Two proposed lower bounds for Am⁴⁷⁺

In atomic units and in the continuum, 48 electrons around a fixed charge 95 have H = Σ (pᵢ²/2 − 95/rᵢ) + Σ 1/rᵢⱼ, with 1128 pairs. E is the lowest energy.
Test these claims.
(a) The repulsion is at least the Hartree energy, and so at least its tangent at a cloud with potential 48(1/r − 13/(e^(13r) − 1)), whose self-energy is below 48²·13/7. The screened levels sum to at least −23248, so E ≥ −23248 − 48²·13/7.
(b) 1/rᵢⱼ ≥ 1/(rᵢ + rⱼ) ≥ (1/rᵢ + 1/rⱼ)/4 reduces the nuclear charge by 47/4, and filling shells gives E ≥ −83.25²·(2 + 8/4 + 18/9 + 20/16)/2.

Final and intermediate bounds are rounded outwards (lower ones down, upper ones up) unless marked otherwise, with their coefficients rounded in the safe direction. The gap comes from the printed bounds.

1. A trial state. For this bound, take the filling 1s² 2p⁶ 2s² 3d¹⁰ 3s² 3p⁶ 4f¹⁴ 4s² 4p⁴, which needn't be the atom's own. Average over determinants and drop exchange. By Newton's theorem each pair repels by at most ⟨1/r⟩ of its later member, so each subshell sees a point charge Z* and can be hydrogenic. Within a nodeless one there is a further factor 1 − C(4n, 2n)/16ⁿ, at most 5/8 for 1s, 0.73 for 2p, 0.78 for 3d and 0.81 for 4f. Some combination of hydrogenic 2p, 3p and 4p is orthogonal to the 2p and 3p already chosen, and serves as 4p with energy at most −Z*²/32; likewise for 2s, 3s, 3p and 4s.
1s²: Z* = 95 − 5/16 = 94.6875, energy −2·94.6875²/2 ≤ −8965
2p⁶: Z* = 95 − 2 − 2.5·0.73 = 91.175, energy −6·91.175²/8 ≤ −6234
2s²: Z* = 95 − 8 − 0.5 = 86.5, energy −2·86.5²/8 ≤ −1870
3d¹⁰: Z* = 95 − 10 − 4.5·0.78 = 81.49, energy −10·81.49²/18 ≤ −3689
3s²: Z* = 95 − 20 − 0.5 = 74.5, energy −2·74.5²/18 ≤ −616
3p⁶: Z* = 95 − 22 − 2.5 = 70.5, energy −6·70.5²/18 ≤ −1656
4f¹⁴: Z* = 95 − 28 − 6.5·0.81 = 61.735, energy −14·61.735²/32 ≤ −1667
4s²: Z* = 95 − 42 − 0.5 = 52.5, energy −2·52.5²/32 ≤ −172
4p⁴: Z* = 95 − 44 − 1.5 = 49.5, energy −4·49.5²/32 ≤ −306
The sum is −25175, and rounding up, E ≤ −25170.

2. A bound that holds. The bare shells give −(9025/2)·(2 + 8/4 + 18/9 + 20/16) ≥ −32720. Let v = δ/(e^(δr) − 1). Lowering the centrifugal 1/r² to v² + δv makes −95v solvable (Eckart), with levels −(95/n − nδ/2)²/2 for all ℓ < n. Once n²δ ≥ 190 a level counts as 0, which is higher. Their filled sum is at least
S = −(95 − δ/2)² − 4(95/2 − δ)² − 9(95/3 − 3δ/2)² − 10(95/4 − 2δ)² = −261725/8 + 2280δ − 129δ²/2.
A cloud with potential Q(1/r − v) turns p²/2 − 95/r into Q/95 of the screened operator plus 1 − Q/95 of the bare one, and each is filled separately. The kernel (1 − e^(−μr))/r < 1/r is positive definite, and completing its square about a potential u(r)/r with u(0) = 0 gives Σ 1/rᵢⱼ ≥ Σ u(rᵢ)/rᵢ − ½∫(u′² + u″²/μ²)dr − 24μ. For u = Q(1 − rv) the integral term is Q²(δ + δ³/(5μ²))(15 − π²)/36, and (15 − π²)/36 < 1/7. The rows show the best Q from a scan of integers, and one other.
Q = 48, μ = 1.8δ: E ≥ (48/95)S − (47/95)·32720 − (2304/7 + 2304/(35·1.8²) + 48·1.8/2)δ ≥ −32720 + 759.3δ − 32.59δ², at least −28310 for δ = 12.
Q = 55, μ = 1.9δ: E ≥ (11/19)S − (8/19)·32720 − (3025/7 + 3025/(35·1.9²) + 48·1.9/2)δ ≥ −32720 + 818.3δ − 37.35δ², at least −28240 for δ = 11.

3. The claims.
(a) comes to about −27530, which the bounds here don't decide. The argument fails. The Hartree energy counts 48²/2 pairs where there are 1128, and knows nothing of exchange or correlation. Step 2 pays for that through μ.
(b) comes to −25130 (rounded down), and is false: the trial state lies at least 40 below it. The second inequality is reversed: at the radii 1/95 and 16/95 its sides are 5.59 and 25.2.

Result: −28240 ≤ E ≤ −25170. The gap is 12.2% of the trial state's total binding, 25170.